Four electrons in a triple well, in one dimension

Four electrons (ħ = m = 1) move in the continuum on the whole line, in the potential v(x) = −6/cosh²(x + 2) − 6.5/cosh²(x) − 6/cosh²(x − 2). They have the softened Coulomb repulsion w(r) = 1/√(r² + 0.0625). E is the lowest singlet, and E′ the lowest triplet.

Bounds, including those on v and orbital energies, are rounded outwards (lower ones down, upper ones up). Gaps come from the printed numbers.

Cutting the line at ±6 with Neumann conditions can only lower E, and v ≥ −0.009 outside. With one, two, three or four electrons out there, their repulsion dropped and the rest bounded as below, the energy is at least −15.340 − 0.009 = −15.349, −11.172 − 2 × 0.009 = −11.190, −6.211 − 3 × 0.009 = −6.238 or −4 × 0.009 = −0.036. So a lower bound for |x| < 6 holds on the whole line, up to −15.349.

Inside the cuts, orbitals 1 to 6 have energies of at least −6.211, −5.390, −5.063, −3.801, −2.726, −1.716. Dropping w gives E ≥ −2 × 6.211 − 2 × 5.390 = −23.202.

A preliminary trial state gives E ≤ −18.22. Bazley's inequality w ≥ P[P(w + c)⁻¹P]⁻¹P − c holds for any projection P and shift c > 0. If P keeps the orbital products with energy under the cutoff −18.22 + 6c, all others stay at or above −18.22, and a finite matrix gives the bound. Projected singly, the pairs in the orbitals (1,1,2,2), even or odd under exchange, would trade means for harmonic means:
pair | number | ⟨w⟩ | 1/⟨1/(w + 0.15)⟩ − 0.15
(1,1) even | 1 | 1.788 | 1.221
(1,2) odd | 3 | 0.864 − 0.244 ≈ 0.620 | 0.526
(1,2) even | 1 | 0.864 + 0.244 ≈ 1.108 | 0.754
(2,2) even | 1 | 1.152 | 0.572
First order is about −23.202 + 1.788 + 3 × 0.620 + 1.108 + 1.152 ≈ −17.294. The cutoff −17.32 keeps 52 singlets and gives −18.460. The best trial state's main configurations in the first eight orbitals have these uncertified weights.
orbitals | energy | in that matrix's lowest state | in the best trial state
(1,1,2,2) | −2 × 6.211 − 2 × 5.390 = −23.202 | 0.6428 | 0.6184
(1,1,3,3) | −2 × 6.211 − 2 × 5.063 = −22.548 | 0.1835 | 0.1768
(1,2,2,3) | −6.211 − 2 × 5.390 − 5.063 = −22.054 | 0.0672 | 0.0760
(1,1,2,4) | −2 × 6.211 − 5.390 − 3.801 = −21.613 | 0.0757 | 0.0739
(1,1,3,5) | −2 × 6.211 − 5.063 − 2.726 = −20.211 | 0.0103 | 0.0126
(1,1,2,6) | −2 × 6.211 − 5.390 − 1.716 = −19.528 | 0.0044 | 0.0060
(2,2,4,4) | −2 × 5.390 − 2 × 3.801 = −18.382 | 0.0026 | 0.0056
all others | – | 0.0135 | 0.0307

Rayleigh–Ritz with walls at ±6 gives upper bounds, and gaps are relative to w's effect, 4.94.
c | cutoff | Neumann states | lower | upper | gap | time
0.15 | −17.32 | 52 | −18.46 | −18.21 | 5.1% | 40 ms
0.5 | −15.22 | 130 | −18.38 | −18.23 | 3.0% | 70 ms
1 | −12.22 | 360 | −18.324 | −18.253 | 1.4% | 0.13 s
2 | −6.22 | 1575 | −18.290 | −18.261 | 0.59% | 1.4 s
So −18.290 ≤ E ≤ −18.261. Removing electrons in turn (the least spin is lowest, by Lieb–Mattis) leaves three electrons in [−15.3400, −15.3317], costing 2.9210 to 2.9583, then two electrons in [−11.17179, −11.17157], costing 4.15991 to 4.16843, then one electron in [−6.21039, −6.21038], costing 4.96118 to 4.96141.

The same method encloses the other states.
state | bound without w (inside the cuts) | main orbitals and weight | lower | upper | minus E
lowest triplet | −22.875 | (1,1,2,3), 84% | −18.201 | −18.157 | [0.060, 0.133]
lowest quintet | −20.465 | (1,2,3,4), 95% | −16.840 | −16.826 | [1.421, 1.464]
The ratio of the quintet's excitation energy to the triplet's lies in [10.6, 24.4].

Other repulsions give:
w | E | E′ − E
0.1/√(r² + 0.0625) | [−22.6258, −22.6239] | [0.2609, 0.2653]
0.25/√(r² + 0.0625) | [−21.824, −21.811] | [0.187, 0.212]
0.5/√(r² + 0.0625) | [−20.582, −20.553] | [0.115, 0.171]
1.5/√(r² + 0.0625) | [−16.219, −16.154] | [0.004, 0.161]